Electron capture from hydrogen (n = 2) into Mg¹¹⁺ (n = 16)

An electron in ℝ³ has H = −½Δ − 12/r_A − 1/r_B in atomic units, with A and B fixed R apart. In ξ = (r_A+r_B)/R and η = (r_B−r_A)/R, the level 16tσ of MgH¹²⁺ has axial angular momentum m = 0, one node in ξ and 14 nodes in η, and 17uσ has one more in η (the names are those of the united atom). How close do their energies E come for 50 ≤ R ≤ 80?

Bounds are rounded outwards (lower ones down, upper ones up). Percentages and the tables' bounds on the gap come from the printed numbers.

A's n = 16 parabolic state with n₁ = 1, n₂ = 14 has E ≈ −9/32 − 1/R − 26/R² − 2024/(3R³), and B's n = 2 state with n₂ = 0 has E ≈ −1/8 − 12/R + 36/R² − 72/R³. To order 1/R these uncertified curves meet at 11/(5/32) = 70.4, and with all their terms at 63.1. Their combinations have 14 + 0 = 14 or 15 nodes in η.

With E = −2p²/R², 2r_Ar_B(H−E) is the sum of X = −∂(ξ²−1)∂ + p²(ξ²−1) − 13Rξ on ξ > 1 and Y = −∂(1−η²)∂ + p²(1−η²) − 11Rη on |η| < 1. Both levels use X's second eigenvalue α, with Y's 15th or 16th β. Those never coincide, so 16tσ and 17uσ can't cross. As α + β grows with p and vanishes at a level, the level is above a trial energy exactly when α + β > 0 there. On Laguerre and Legendre series, X and Y are diagonal plus a sum of squares. Dropping the squares beyond a cut gives exact floors under α and β, and zeroing the coefficients beyond it gives ceilings.
At R = 62.508 and p = 24.557, 16tσ has α ≤ −718.017 and β ≤ 718.014, so α + β ≤ −0.003, and 17uσ has α ≥ −718.018 and β ≥ 718.037, so α + β ≥ 0.019. In Y, 603.0(1−η²) − 687.6η crests at η = −0.57 with the value 799.0, 81.0 above 16tσ's β ≈ 718.0, so the electron has to tunnel from B to A.

At 62.508, cuts at N Laguerre and L Legendre terms give:
N | L | 16tσ | 17uσ | apart by at least | time
4 | 36 | [−0.352, −0.308] | [−0.330, −0.300] | overlap | 20 ms
5 | 39 | [−0.3124, −0.3086] | [−0.3090, −0.3073] | overlap | 20 ms
5 | 42 | [−0.30897, −0.30866] | [−0.30894, −0.30860] | overlap | 30 ms
6 | 46 | [−0.3086896, −0.3086854] | [−0.3086659, −0.3086620] | 0.0000195 | 30 ms
7 | 46 | [−0.3086862, −0.3086856] | [−0.3086628, −0.3086622] | 0.0000228 | 20 ms
7 | 50 | [−0.3086859, −0.3086857] | [−0.3086625, −0.3086623] | 0.0000232 | 30 ms

From 50 to 80 the two trade places. The last column has each one's probability (uncertified) of being on B's side of the crest in Y's potential.
R | 16tσ | 17uσ | gap ≤ | on B
50 | [−0.353, −0.352] | [−0.325, −0.324] | 0.029 | >0.99, 0.03
62.48 | [−0.308756, −0.308755] | [−0.308693, −0.308692] | 6.4×10⁻⁵ | 0.96, 0.04
62.5 | [−0.308703, −0.308702] | [−0.308674, −0.308673] | 3.0×10⁻⁵ | 0.80, 0.20
62.508 | [−0.30868578, −0.30868577] | [−0.30866237, −0.30866236] | 2.35×10⁻⁵ | 0.52, 0.48
62.515 | [−0.308676, −0.308675] | [−0.308648, −0.308647] | 2.9×10⁻⁵ | 0.25, 0.75
62.53 | [−0.308660, −0.308659] | [−0.308610, −0.308609] | 5.1×10⁻⁵ | 0.06, 0.94
80 | [−0.300, −0.299] | [−0.270, −0.269] | 0.031 | <0.01, >0.99

A table says nothing between its rows, but the product RE falls as R grows, by the virial theorem. So on a stretch [x, y] the gap is at least (y × 17uσ's floor at y − x × 16tσ's ceiling at x)/y. For instance,
on [73, 80], (73×0.302 − 80×0.27)/80 ≥ 0.00557;
on [68.9, 73], (68.9×0.304 − 73×0.284)/73 ≥ 0.00292;
on [66.4, 68.9], (66.4×0.306 − 68.9×0.293)/68.9 ≥ 0.00189;
on [62.5086, 62.5107], (62.5086×0.3086846 − 62.5107×0.3086573)/62.5107 ≥ 1.69×10⁻⁵;
on [62.5065, 62.5086], (62.5065×0.3086886 − 62.5086×0.3086613)/62.5086 ≥ 1.69×10⁻⁵;
on [62.5042, 62.5065], (62.5042×0.3086933 − 62.5065×0.308665)/62.5065 ≥ 1.69×10⁻⁵;
on [52.8, 56.9], (52.8×0.341 − 56.9×0.314)/56.9 ≥ 0.00242;
on [50, 52.8], (50×0.352 − 52.8×0.32)/52.8 ≥ 0.0133.
38 stretches prove a gap of at least 1.50×10⁻⁵, 55 stretches (1.8 s) prove 2.15×10⁻⁵, and 92 stretches (3.4 s) prove 2.30×10⁻⁵. So the least gap is in [2.30×10⁻⁵, 2.35×10⁻⁵], which fixes it to 2.2%; its top end is 0.019% of hydrogen's n = 2 binding energy.

The slopes of the two series differ by 11/R² − 124/R³ − 1808/R⁴ = 0.00219 at R = 62.5. With that, Landau–Zener theory (no bound) gives even odds of capture in one passage at the radial speed π(2.35×10⁻⁵)²/(2 ln 2 × 0.00219) = 5.7×10⁻⁷.